Weighted clusters for the transverse-field Ising antiferromagnet on the pendant-spin hexaboride net, J = (1, 1, 1), h = 0.6

Spins 1/2 with Pauli matrices X, Y, Z sit on the infinite hexaboride net with one extra site hanging from every site. Its 3D cell has twelve sites (A1 to A6, B1 to B6), and A5(1,0,0) is A5 shifted by (1,0,0) cells. Each cell's 21 bonds form three symmetry classes:
class 1, J₁ = 1: A1–A2, A1–A3, A1–A4, A1–A6, A2–A3, A2–A4, A2–A5, A3–A5, A3–A6, A4–A5, A4–A6, A5–A6 (making octahedra)
class 2, J₂ = 1: A1–A5(1,0,0), A2–A6(0,−1,0), A3–A4(0,0,−1) (making dimers)
class 3, J₃ = 1: A1–B1, A2–B2, A3–B6, A4–B5, A5–B4, A6–B3 (to the pendant sites, making dimers)
H = Σ J ZᵢZⱼ − h Σ Xᵢ counts each bond once, with h = 0.6. Bound the ground-state energy per site, e.

Bounds are rounded outwards (lower ones down, upper ones up). Unless stated otherwise, gaps and percentages come from the printed numbers.

Let z₁, z₂, z₃ be the means of ⟨ZZ⟩ over each class and x(A), x(B) those of ⟨X⟩ over each letter's sites. Then e = z₁ + 0.25 z₂ + 0.5 z₃ − 0.3 x(A) − 0.3 x(B). A site's X term anticommutes with its half of its bonds, of norm 3 at an A site and 0.5 at a B site. Their squares add, so e ≥ −(1/2)√(0.6² + 3²) − (1/2)√(0.6² + 0.5²) ≥ −1.9203.

Any state bounds e from above. These repeat a unit along the given cell vectors, perhaps with commuting or disjoint gates on top, so that interval arithmetic can evaluate them on the infinite lattice.
optimized unit | repeated by | e ≤
24 unentangled spins | (1,1,0) (1,0,1) (0,1,1) | −1.2029
24 spins with 42 commuting gates exp(−iθSᶻSᶻ), one a bond, in local axes | (1,1,0) (1,0,1) (0,1,1) | −1.2072
two 12-site clusters | (1,1,0) (1,0,1) (0,1,1) | −1.2069
two 12-site clusters joined by six 4-site gates | (1,1,0) (1,0,1) (0,1,1) | −1.2097

For Anderson's cluster bound, spread one cell's total couplings, 12 for z₁, 3 for z₂, 6 for z₃, −3.6 for x(A) and −3.6 for x(B), over the matching terms in a cluster, to make an operator W. Averaged over its symmetry copies, ⟨W⟩ = 12e in the ground state, so e ≥ λ/12 for its lowest eigenvalue λ. The weights can be tuned, and other terms added with weights that cancel over equivalent places, since neither changes that average. These are five of 30 clusters tried with tuned weights, each the best trade-off of bound and simplicity in its size range, except IV, picked as a weaker contrast:
I, a class-2 bond with four of its ten neighbours: A1, A5(1,0,0), B1, A2, A3, A4
II, A1 with its six neighbours and one further site: A1, A5(1,0,0), B1, B4(1,0,0), A2, A3, A4, A6
III, a class-1 triangle with eight of its nine neighbours: A1, A2, A4, A6, B2, A3, A5, B1, B5, A3(0,0,1), A5(1,0,0)
IV, A1 with its six neighbours and four further sites: A1, A5(1,0,0), B1, A2, A3, A4, A6, A2(1,0,0), A3(1,0,0), A4(1,0,0), A6(1,0,0)
V, a class-1 triangle with its nine neighbours and one further site: A1, A2, A4, A6, B2, A3, A5, A6(0,−1,0), B1, B5, A3(0,0,1), A5(1,0,0), B3(0,−1,0)

The table has certified lower bounds on e, with the number of free weights in brackets. The gap is from a row's best bound to the best trial state's energy, relative to that energy's magnitude, 1.2097.
cluster | sites | bonds by class | equal weights | tuned weights | added pair terms | added three-site terms | gap | seconds
I | 6 | 5+1+1 | −1.4613 | −1.2301 (5) | −1.2282 (15) | −1.2253 (49) | 1.3% | 0.3
II | 8 | 8+1+2 | −1.3701 | −1.2248 (5) | −1.2231 (12) | −1.2208 (33) | 0.92% | 1
III | 11 | 12+2+3 | −1.2615 | −1.2229 (12) | −1.2206 (62) | not run | 0.90% | 9
IV | 11 | 16+1+1 | −1.3793 | −1.2279 (6) | −1.2249 (18) | −1.2227 (104) | 1.1% | 18
V | 13 | 12+3+4 | −1.2507 | −1.2189 (16) | not run | not run | 0.76% | 14
On V, tuned weights close 78% of the gap from −1.2507.

Number the sites of II from 1 to 8. Each row's terms share its weight evenly.
for | terms | equal weight | mean in a ground state of that W | tuned weight
z₁ | 1–5, 1–6, 1–7, 1–8 | 6 | −0.038 | 8.17
z₁ | 5–6, 5–7, 6–8, 7–8 | 6 | −0.899 | 3.83
z₂ | 1–2 | 3 | −0.974 | 3
z₃ | 1–3 | 3 | −0.844 | 4.79
z₃ | 2–4 | 3 | −0.843 | 1.21
x(A) | 1 | −0.6 | 0.167 | −2.53
x(A) | 2 | −0.6 | 0.170 | −0.95
x(A) | 5, 6, 7, 8 | −2.4 | 0.299 | −0.12
x(B) | 3 | −1.8 | 0.532 | −2.95
x(B) | 4 | −1.8 | 0.532 | −0.65
Equal weights let z₁ be −0.899 on 5–6 but −0.038 on the equivalent 1–5. Tuning gives these two terms the weights 0.96 and 2.0, and both means become −0.329 in a mixture of the tuned W's lowest states. With these rounded weights, interval Cholesky factorization proves W ≥ −14.6988, so e ≥ −1.2249. The table's −1.2248 comes from a separate certificate, with the weights tuned to seven decimals.

That optimum still tells apart operators that the lattice makes equivalent. Added terms equalize the sets (a), (b) and (c) in turn, each the best of up to four tried, using three of the seven further free weights.
set | added terms | mean just before its turn | weight
(a) | X₁X₅, X₁X₆, X₁X₇, X₁X₈ | 0.112 | 0.36
(a) | X₅X₆, X₅X₇, X₆X₈, X₇X₈ | 0.067 | −0.36
(b) | Y₁Y₅, Y₁Y₆, Y₁Y₇, Y₁Y₈ | 0.034 | −0.45
(b) | Y₅Y₆, Y₅Y₇, Y₆Y₈, Y₇Y₈ | 0.065 | 0.45
(c) | Z₁Z₄ | 0.736 | −1.03
(c) | Z₂Z₃ | 0.750 | 1.03
The ten earlier weights are now 8.15, 3.85, 3, 5.19, 0.81, −2.96, −0.46, −0.18, −2.49, −1.11. With this rounding, W ≥ −14.6775, so e ≥ −1.2232, a gain of 0.0017. With unrounded weights, the three steps bring 15%, 49% and 36% of the gain. The table's −1.2231 comes from a separate certificate, with all twelve free weights tuned to seven decimals.

The best lower bound is the table's entry for V with tuned weights, whose certificate isn't printed. So −1.2189 ≤ e ≤ −1.2097, which is 0.0068 to 0.0160 below the unentangled state's −1.2029. Diagonalizing 12 sites with periods (1,0,0) (0,1,0) (0,0,1) gives an uncertified −0.9362, which the upper bound rules out for the infinite lattice.
uncertified mean | optimum of cluster V | best trial state | difference × coefficient in e
z₁ | −0.3282 | −0.3280 | 0.0002
z₂ | −0.8837 | −0.9006 | −0.0042
z₃ | −0.7949 | −0.8088 | −0.0070
x(A) | 0.3296 | 0.2827 | 0.0141
x(B) | 0.5783 | 0.5582 | 0.0060
The last column adds up to 0.0091, which differs from cluster V's gap of 0.0092 owing to rounding.

Retuning cluster III, without added terms, at other values of h gives these bounds, beside some of its uncertified means:
h | e ≥ | x(A) | x(B)
0 | −1.0834 | 0.00 | 0.00
0.2 | −1.0982 | 0.10 | 0.21
0.4 | −1.1448 | 0.22 | 0.41
0.8 | −1.3271 | 0.45 | 0.70
1 | −1.4506 | 0.53 | 0.79
1.4 | −1.7382 | 0.66 | 0.89
Used as a trial state at another h, the original ground state has energy e + (−0.5 x(A) − 0.5 x(B))(h − 0.6), which can't be below that row's bound. Since e ≤ −1.2097, h = 0.8 gives 0.5 x(A) + 0.5 x(B) ≤ (−1.3271 + 1.2097)/(−0.2) ≤ 0.587 and h = 0.4 gives 0.5 x(A) + 0.5 x(B) ≥ (−1.1448 + 1.2097)/0.2 ≥ 0.324.